Weighted clusters for the spin-1 bilinear-biquadratic model on the star lattice, J = (1, 0.4), b = 0.2

Spins 1 sit on the infinite star lattice (3.12²). Its 2D cell has six sites (A1 to A6), and A6(0,−1) is A6 shifted by (0,−1) cells. Each cell's nine bonds form two symmetry classes:
class 1, J₁ = 1: A1–A2, A1–A3, A2–A3, A4–A5, A4–A6, A5–A6 (making triangles)
class 2, J₂ = 0.4: A1–A6(0,−1), A2–A4, A3–A5(−1,0) (making dimers)
H = Σ J [Sᵢ·Sⱼ + b (Sᵢ·Sⱼ)²] counts each bond once, with b = 0.2 and ħ = 1. Bound the ground-state energy per site, e.

Bounds are rounded outwards (lower ones down, upper ones up). Gaps and percentages come from the printed numbers.

Let c₁, c₂ be the means of ⟨S·S⟩ over each class and q₁, q₂ those of ⟨(S·S)²⟩ over each class. Then e = c₁ + 0.2 c₂ + 0.2 q₁ + 0.04 q₂. One bond has S·S = −2, −1, 1 at total spin 0, 1, 2, with levels −1.2, −0.8, 1.2 in class 1; −0.48, −0.32, 0.48 in class 2. Term by term, e ≥ −1.2 − (1/2) × 0.48 = −1.4400.

Any state bounds e from above. These repeat a unit along the given cell vectors, perhaps with commuting or disjoint gates on top, so that interval arithmetic can evaluate them on the infinite lattice.
optimized unit | repeated by | e ≤
six unentangled spins | (1,0) (0,1) | −0.3094
two 9-site clusters | (1,1) (1,−2) | −0.7609
two 9-site clusters joined by five 3-site gates | (1,0) (1,−3) | −0.7732

For Anderson's cluster bound, spread one cell's total couplings, 6 for c₁, 1.2 for c₂, 1.2 for q₁ and 0.24 for q₂, over the matching terms in a cluster, to make an operator W. Averaged over its symmetry copies, ⟨W⟩ = 6e in the ground state, so e ≥ λ/6 for its lowest eigenvalue λ. The weights can be tuned, and other terms added with weights that cancel over equivalent places, since neither changes that average. These are six of 25 clusters tried with tuned weights, each the best trade-off of bound and simplicity in its size range, except V, picked as a weaker contrast:
I, A1 with its three neighbours: A1, A6(0,−1), A2, A3
II, A1 with two of its three neighbours and two further sites: A1, A2, A3, A4, A5(−1,0)
III, a class-1 triangle with its three neighbours: A1, A2, A3, A4, A5(−1,0), A6(0,−1)
IV, A1 with its three neighbours and four further sites: A1, A6(0,−1), A2, A3, A4(0,−1), A5(0,−1), A4, A5(−1,0)
V, a class-1 bond with two of its three neighbours and four further sites: A1, A2, A4, A6(0,−1), A6, A4(0,−1), A1(0,1), A2(0,−1)
VI, A1 with its three neighbours and six further sites: A1, A6(0,−1), A2, A3, A4, A5(−1,0), A5, A4(−1,0), A6, A6(−1,0)

The table has certified lower bounds on e, with the number of free weights in brackets. The gap is from a row's best bound to the best trial state's energy, relative to 1.0932, that state's depth below the infinite-temperature energy 0.32.
cluster | sites | bonds by class | equal weights | tuned weights | added pair terms | added four-site terms | gap | seconds
I | 4 | 3+1 | −0.8362 | −0.7963 (2) | none free | none free | 2.1% | <0.1
II | 5 | 3+2 | −0.8171 | −0.7952 (2) | −0.7952 (4) | −0.7948 (5) | 2.0% | 0.2
III | 6 | 3+3 | −0.7943 | none free | none free | none free | 1.9% | <0.1
IV | 8 | 6+3 | −0.8177 | −0.7864 (8) | −0.7820 (16) | −0.7819 (39) | 0.80% | 2
V | 8 | 3+4 | −1.2184 | −1.2110 (4) | −1.2110 (12) | −1.2110 (30) | 40% | 0.9
VI | 10 | 9+3 | −0.8108 | −0.7821 (10) | −0.7819 (28) | not run | 0.80% | 27
On IV, tuned weights close 70% of the gap from −0.8177, added pair terms 9.9% and added four-site terms 0.22%. The 6 sites of III beat the 8 of V by 0.4167.

Number the sites of IV from 1 to 8. Each row's terms share its weight evenly.
for | terms | equal weight | mean in a ground state of that W | tuned weight
c₁ | 1–3, 1–4 | 2 | −0.991 | 2.961
c₁ | 2–5, 2–6 | 2 | −0.988 | 0.398
c₁ | 3–4 | 1 | −0.786 | 2.609
c₁ | 5–6 | 1 | −1.000 | 0.032
c₂ | 1–2 | 0.4 | −0.365 | 0.323
c₂ | 3–7, 4–8 | 0.8 | −0.922 | 0.877
q₁ | 1–3, 1–4 | 0.4 | 1.133 | 0.106
q₁ | 2–5, 2–6 | 0.4 | 1.024 | 0.133
q₁ | 3–4 | 0.2 | 1.199 | 1.039
q₁ | 5–6 | 0.2 | 1.000 | −0.078
q₂ | 1–2 | 0.08 | 1.514 | 0.066
q₂ | 3–7, 4–8 | 0.16 | 1.855 | 0.174
Equal weights let c₁ be −1.000 on 5–6 but −0.786 on the equivalent 3–4. Tuning gives these two terms the weights 0.032 and 2.6, and both means become −0.971 in a mixture of the tuned W's lowest states. For total Sᶻ = 0, 1, 2, 3, 4, W's lowest levels are −4.7181, −4.7181, −4.7181, −4.7180, −4.4021, and no other sector goes below the least of them. With these rounded weights, interval Cholesky factorization proves W ≥ −4.7182, so e ≥ −0.7864.

That optimum still tells apart operators that the lattice makes equivalent. Added terms equalize the set below, the best of up to four tried, using one of the eight further free weights.
added terms | mean beforehand | weight
S·S on 2–7, 2–8 | −0.082 | 0.027
S·S on 7–8 | −1.594 | −0.027
The twelve earlier weights are now 3.443, 0.801, 1.703, 0.053, 0.478, 0.722, 0.76, 0.269, 0.344, −0.173, 0.094, 0.146. With this rounding, W ≥ −4.6923, so e ≥ −0.7821, a gain of 0.0043. The table's −0.7820 comes from a separate certificate, with all 16 free weights tuned to seven decimals.

The best lower bound is the table's entry for IV with added four-site terms, whose certificate isn't printed. So −0.7819 ≤ e ≤ −0.7732, which is 0.4638 to 0.4725 below the unentangled state's −0.3094. Diagonalizing 12 sites with periods (1,0) (1,−2) gives an uncertified −0.7846, which the lower bound rules out for the infinite lattice.
uncertified mean | optimum of cluster IV | best trial state | difference × coefficient in e
c₁ | −0.9722 | −0.9820 | −0.0098
c₂ | −0.4128 | −0.2842 | 0.0257
q₁ | 1.0554 | 1.0352 | −0.0040
q₂ | 1.5434 | 1.4660 | −0.0031
The last column adds up to 0.0088, which differs from cluster IV's gap of 0.0087 owing to rounding.

Retuning cluster IV, without added terms, at other values of b gives these bounds, beside its uncertified means:
b | e ≥ | c₁ | c₂ | q₁ | q₂
−0.4 | −2.0228 | −0.66 | −0.94 | 2.44 | 2.53
−0.2 | −1.4651 | −0.71 | −1.33 | 1.94 | 2.65
0 | −1.0746 | −0.92 | −0.79 | 1.18 | 1.85
0.4 | −0.5179 | −0.99 | −0.30 | 1.03 | 1.46
0.6 | −0.2571 | −0.99 | −0.20 | 1.01 | 1.39
1 | 0.2524 | −0.99 | −0.11 | 1.00 | 1.30
Used as a trial state at another b, the original ground state has energy e + (q₁ + 0.2 q₂)(b − 0.2), which can't be below that row's bound. Since e ≤ −0.7732, b = 0.6 gives q₁ + 0.2 q₂ ≥ (−0.2571 + 0.7732)/0.4 ≥ 1.290 and b = 0 gives q₁ + 0.2 q₂ ≤ (−1.0746 + 0.7732)/(−0.2) ≤ 1.507.